Thermal correlation of the spin-½ XYZ model on the Cairo pentagonal lattice at T = 30

The infinite Cairo pentagonal lattice has sites A to F in each cell (x,y). The bonds are A–B, A–C, A–E(0,−1), B–C(1,0), B–D, B–F(0,−1), C–E, D–E, D–F, E–F(−1,0) and their translates, where a bare letter means cell 0. Each site has Pauli matrices X, Y, Z, and H is the sum of −XᵢXⱼ + 2 YᵢYⱼ − 4 ZᵢZⱼ over bonds. Bound ⟨Z₁Z₂⟩, where spin 1 is on A and spin 2 is on B, in any equilibrium state at temperature T = 30 that has all of H's symmetries.

Bounds are rounded outwards (lower ones down, upper ones up), unless marked "about". Gaps come from the printed numbers.

In equilibrium no local operator a can lower the free energy, which gives the energy–entropy balance ⟨a†[H,a]⟩/T ≥ ⟨a†a⟩ ln(⟨a†a⟩/⟨aa†⟩). The right side is convex, and so at least its tangent (1 + t)⟨a†a⟩ − c⟨aa†⟩ whenever c ≥ eᵗ.

Number the nearby sites 3 = C, 4 = E(0,−1), 5 = C(1,0), 6 = D, 7 = F(0,−1). Then [H, X₁] = −4iZ₁Y₂ − 8iY₁Z₂ − 4iZ₁Y₃ − 8iY₁Z₃ − 4iZ₁Y₄ − 8iY₁Z₄ and [H, Z₁] = 2iY₁X₂ + 4iX₁Y₂ + 2iY₁X₃ + 4iX₁Y₃ + 2iY₁X₄ + 4iX₁Y₄, and so on. Symmetry, with complex conjugation, reduces the averages needed below to m₁ = ⟨Z₁Z₂⟩, m₂ = ⟨Y₁Y₂⟩, m₃ = ⟨X₁X₂⟩, m₄ = ⟨Y₁Y₃⟩, m₅ = ⟨Z₁Z₃⟩, m₆ = ⟨Z₂Z₃⟩, m₇ = ⟨Z₂Z₄⟩ and m₈ = ⟨X₁X₃⟩. Each inequality is scaled to whole numbers.

For a lower bound:
a = X₂ has ⟨a†a⟩ = 1, ⟨aa†⟩ = 1 and ⟨a†[H,a]⟩ = 32m₁ − 16m₂, and with t = 0, c = 1 gives 2m₁ − m₂ ≥ 0.
a = −iY₂ has ⟨a†a⟩ = 1, ⟨aa†⟩ = 1 and ⟨a†[H,a]⟩ = 32m₁ + 8m₃, and with t = 0, c = 1 gives 4m₁ + m₃ ≥ 0.
The positive operator (1 − X₁X₂)(1 + Y₁Y₂) gives 1 + m₁ + m₂ − m₃ ≥ 0.
Added with weights 1, 1, 1, these make 1 + 7m₁ ≥ 0. So m₁ ≥ −1/7.

For an upper bound:
a = X₁Z₂ − iY₁ has ⟨a†a⟩ = 2 + 2m₁, ⟨aa†⟩ = 2 − 2m₁ and ⟨a†[H,a]⟩ = 16 + 32m₁ − 20m₂ + 12m₃ − 4m₄ + 16m₅ + 16m₆ + 16m₇ + 2m₈, and with t = 1, c = 11/4 gives 61 − 253m₁ − 20m₂ + 12m₃ − 4m₄ + 16m₅ + 16m₆ + 16m₇ + 2m₈ ≥ 0.
As no m exceeds 1 in size, m₁ ≤ 147/253, about 0.581.

Imposing this for every a on k connected sites, at 12 equally spaced t up to ±0.6875, with stationarity and positive density matrices on k + 1 sites, is a semidefinite program. Gaps are relative to a 14-site cluster's uncertified 0.13.
k | shapes of k sites | unknown averages | m₁ ≥ | m₁ ≤ | gap | time
1 | 2 | 6 | −0.145 | 1.000 | 881% | 0.2 s
2 | 2 | 18 | 0.055 | 0.308 | 195% | 0.3 s
3 | 4 | 225 | 0.087 | 0.208 | 93% | 10 s

At k = 3, the range is [−0.992, 0.996] without the balance inequalities, [0.086, 0.661] with only the negative t, [0.079, 0.209] with only the positive t, and [0.086, 0.214] with four t up to ±0.5625. Leaving out stationarity changes neither end by as much as 0.001. At other temperatures, with the t spaced to suit, it is [0.030, 0.037] at T = 120, [0.055, 0.083] at T = 60, [0.103, 0.569] at T = 15 and [0.072, 0.928] at T = 15/2.